The monomer–dimer gas on the dual martini lattice with two types of bond

The infinite dual martini lattice has sites A and B in each cell (r₁,r₂). With a bare letter meaning cell 0, the bonds of type 1 are the translates of A–A(1,0), A–A(0,1) and A–A(1,−1); those of type 2 are the translates of A–B, A–B(−1,0) and A–B(0,−1). Dimers cover bonds, no two sharing a site, with activity z on type 1 and 2z on type 2, where z = 1. Bound the pressure p = lim (ln Z)/N per site.

Bounds are rounded outwards (lower ones down, upper ones up), and the gaps between them come from the printed numbers.

By Heilmann–Lieb the matching polynomial's roots are real, with squares x ≤ 4×11 = 44, as a path continues along bonds of total weight at most 11. So p is the mean of g(x) = ½ ln(1 + x), whose derivatives alternate in sign. By Godsil, ⟨xᵏ⟩ counts closed walks of length 2k on the tree of self-avoiding paths, each outward step weighted by its activity over z.

From A, the paths of 1, 2, … steps weigh 12, 90, 654, 4638, and the closed walks of 2, 4, … steps 12, 12² + 6×11 + 3×2×4 = 234, 12³ + 2×12×90 + 6×11² + 3×2×4² + 654 = 5364, then 133266 and 3472896.
From B, the paths of 1, 2, … steps weigh 6, 60, 468, 3396, and the closed walks of 2, 4, … steps 6, 6² + 3×2×10 = 96, 6³ + 2×6×60 + 3×2×10² + 468 = 2004, then 47208 and 1189332.
With five rings of 3 bonds per cell, of total weight 14, the mean first departs from that on the tree of all non-reversing paths at k = 3: 3726 − 6×14/2 = 3684.

For k = 0, 1, …, the moments mₖ = ⟨xᵏ⟩ begin 1, 9, 165, 3684, 90237, 2331114, 62322096, 1706418996. The means of (44 − x)xᵏ begin 35, 231, 3576, 71859, 1639314, 40246920.

A Gauss, Radau or Lobatto rule replaces the spectrum by a few weighted nodes with the same moments up to order K, fixing none, one or both ends of x's range as nodes. The others are the roots of a polynomial that is orthogonal under the weight which vanishes at those ends. The rule integrates a Hermite interpolant of g, whose remainder has one sign, so rules with a node at 0 give lower bounds and the others upper bounds.
K = 1: Lobatto gives (35/44) g(0) + (9/44) g(44), so p ≥ 0.389.
   Gauss gives g(9), so p ≤ 1.152.
K = 2: Radau gives (28/55) g(0) + (27/55) g(55/3), so p ≥ 0.726.
   Radau gives (175/187) g(33/5) + (12/187) g(44) ≈ 0.9490 + 0.1221, so p ≤ 1.072.
K = 3: Lobatto gives 0.45632 g(0) + 0.52322 g(1192/77) + 0.020461 g(44) ≈ 0 + 0.733 + 0.039, so p ≥ 0.772.
   Gauss, from the roots of 28x² − 733x + 1977, gives 0.70373 g(3.0532) + 0.29627 g(23.125) ≈ 0.492 + 0.472, so p ≤ 0.964.
K = 4: Radau, from the roots of 659x² − 22697x + 146361, gives 0.34724 g(0) + 0.45623 g(8.592) + 0.19653 g(25.85) ≈ 0 + 0.516 + 0.323, so p ≥ 0.839.
   Radau, from the roots of 23933x² − 563003x + 1270551, gives 0.6579 g(2.529) + 0.3354 g(21.00) + 0.006678 g(44) ≈ 0.415 + 0.518 + 0.013, so p ≤ 0.946.
K = 5: Lobatto, from the roots of 423517x² − 13523750x + 77607887, gives 0.3241 g(0) + 0.4461 g(7.500) + 0.2277 g(24.43) + 0.002050 g(44) ≈ 0 + 0.477 + 0.368 + 0.004, so p ≥ 0.849.
   Gauss, from the roots of 50823x³ − 2136913x² + 21405286x − 27288861, gives 0.5312 g(1.488) + 0.32567 g(13.178) + 0.1431 g(27.38) ≈ 0.2421 + 0.4318 + 0.2394, so p ≤ 0.914.

Gaps are relative to the last row's midpoint, p ≈ 0.885.
K | p ≥ | p ≤ | gap/p
6 | 0.869 | 0.908 | 4.4%
7 | 0.872 | 0.897 | 2.8%
8 | 0.879 | 0.895 | 1.8%
9 | 0.8804 | 0.8898 | 1.1%
These rules and 9 exact moments took 0.7 s. The Mayer series begins 9/2 − 165/4 + 614 − 90237/8 ≈ −10702, with growing terms. Over a range of z, K = 8 gives:
z | p ≥ | p ≤
1/4 | 0.46549 | 0.46611
1/2 | 0.6576 | 0.6615
1 | 0.879 | 0.895
2 | 1.121 | 1.162
4 | 1.376 | 1.457
10 | 1.725 | 1.880

The covered share of the sites is ρ = ⟨zx/(1 + zx)⟩. Its derivatives in x alternate too, and the rules without the top node are Padé approximants. These are the first few.
ρ ≤ 9z/(1 + 9z) = 0.9000
ρ ≥ 27z/(3 + 55z) ≥ 0.4655
ρ ≤ (252z + 1977z²)/(28 + 733z + 1977z²) ≤ 0.8141
ρ ≥ (5931z + 95538z²)/(659 + 22697z + 146361z²) ≥ 0.5978
ρ ≤ (457407z + 10846422z² + 27288861z³)/(50823 + 2136913z + 21405286z² + 27288861z³) ≤ 0.7585
K = 9 gives 0.676 ≤ ρ ≤ 0.712. The Bethe approximation, which ignores rings, gives p ≈ 0.8888, and that is not excluded by the bounds.